Bottom of the lowest band, from local energies, in a body-centred tetragonal lattice with space group I4/mmm

A particle in the infinite continuum has H = −∇² + V, where

V = 0.2 C₁ − 0.2 C₂
C₁ = cos x cos z + cos y cos z
C₂ = cos 2z

The coordinates are the phases bᵢ·r of the conventional cell's reciprocal basis, so ∇² = ∂x² + ∂y² + 0.75∂z², with energies in units of ħ²b₁²/2m. Reciprocal vectors G = (h, j, l) have integer entries with h + j + l even, and |G|² = h² + j² + 0.75l². Bound the least energy E₀, which is measured from V's mean.

Bounds are rounded outwards (lower ones down, upper ones up). Percentages come from the printed numbers.

Term by term, V ≥ v = −(0.2×2 + 0.2×1) = −0.6. To improve on E₀ ≥ −0.6, write H = (∇ + ∇S)†·(∇ + ∇S) + ε, with S real and periodic. Here ε = V + ∇²S − |∇S|² is the local energy of exp(−S). The first term is nonnegative and annihilates exp(−S), so min ε ≤ E₀ ≤ max ε (Barta).

Build S from C₁ and C₂. Each symmetrized wave C below has −∇²C = tC, so its coefficient in ∇Cᵢ·∇Cⱼ is that in CᵢCⱼ times (tᵢ + tⱼ − t)/2.

wave | t | size at most
C₁ | 1.75 | 2
C₂ | 3 | 1
C₃ = cos x cos y | 2 | 1
C₄ = cos 2x + cos 2y | 4 | 2
C₅ = cos x cos y cos 2z | 5 | 1
C₆ = cos 2x cos 2z + cos 2y cos 2z | 7 | 2
C₇ = cos x cos 3z + cos y cos 3z | 7.75 | 2
C₈ = cos 4z | 12 | 1

C₁² = 1/2 + C₃ + (1/2) C₂ + (1/4) C₄ + C₅ + (1/4) C₆, so |∇C₁|² = 7/8 + (3/4) C₃ + (1/8) C₂ − (1/16) C₄ − (3/4) C₅ − (7/16) C₆
C₁C₂ = (1/2) C₁ + (1/2) C₇, so ∇C₁·∇C₂ = (3/4) C₁ − (3/4) C₇
C₂² = 1/2 + (1/2) C₈, so |∇C₂|² = 3/2 − (3/2) C₈

For S = s₁C₁ + s₂C₂, ε has mean −0.875 s₁² − 1.5 s₂², and its terms include C₁ times 0.2 − 1.75 s₁ − 1.5 s₁s₂ and C₂ times −0.2 − 3 s₂ − 0.125 s₁².

The coefficients 4/35 and −1/15 would make ∇²S cancel V. Tuned for a term-by-term estimate, S = 0.12 C₁ − 0.067 C₂ gives
ε = −0.0193335 + 0.00206 C₁ − 0.0008 C₂ − 0.0108 C₃ + 0.0009 C₄ + 0.0108 C₅ + 0.0063 C₆ − 0.01206 C₇ + 0.0067335 C₈.
The waves add up to at most 0.07178 in size, so E₀ ≥ −0.0912.

Tuned for the true minimum, S = 0.12 C₁ − 0.06 C₂ gives
ε = −0.018 + 0.0008 C₁ − 0.0218 C₂ − 0.0108 C₃ + 0.0009 C₄ + 0.0108 C₅ + 0.0063 C₆ − 0.0108 C₇ + 0.0054 C₈.
At (π/2, π/2, 0), ε ≈ −0.0488, and subdivision proves −0.0536 ≤ ε ≤ 0.021 everywhere.

Since min ε is concave in S, it can be maximized numerically, and then proved by subdivision. The listed waves join S in order of their terms' sizes in the last ε above. The shortfall is measured from the upper end of −0.0195706 ≤ E₀ ≤ −0.0195705, which Ritz's method and a Schur complement give in 805 fully symmetric functions (the ground state is positive, so it has that symmetry).

waves in S | rounded coefficients of C₁, C₂ | E₀ ≥ | relative shortfall | time
C₁ and C₂ | 0.12, −0.060 | −0.0531 | 171% | 77 ms
+ C₆, C₇ | 0.12, −0.063 | −0.0312 | 59% | 0.5 s
+ C₃, C₄, C₅, C₈ | 0.12, −0.067 | −0.0210 | 7.3% | 3.6 s
+ 8 more from the previous row's ε | 0.12, −0.067 | −0.01969 | 0.61% | 1.1 s

Second-order perturbation theory gives −0.2²×(1/2)/1.75 − 0.2²×(1/2)/3 ≈ −0.01810, which is provably too high, by about 7.5% of |E₀|.

Scale V by λ, and compare the first row's bound and relative shortfall with those of the Schur complement on the 4 functions of least t, which lowers λV among the rest to a floor proved afresh for each λ. Barta's bounds use the unrounded coefficients.

λ | E₀ at most | floor of λV | rounded coefficients in S | Barta | Schur
1 | −0.0195705 | −0.6 | 0.12, −0.060 | −0.0531 (171%) | −0.0195759 (0.028%)
4 | −0.379 | −2.4 | 0.41, −0.15 | −0.702 (85%) | −0.392 (3.4%)
16 | −4.76 | −9.6 | 1.0, −0.30 | −5.36 (13%) | −6.89 (45%)

Barta's bound is the higher only at λ = 16.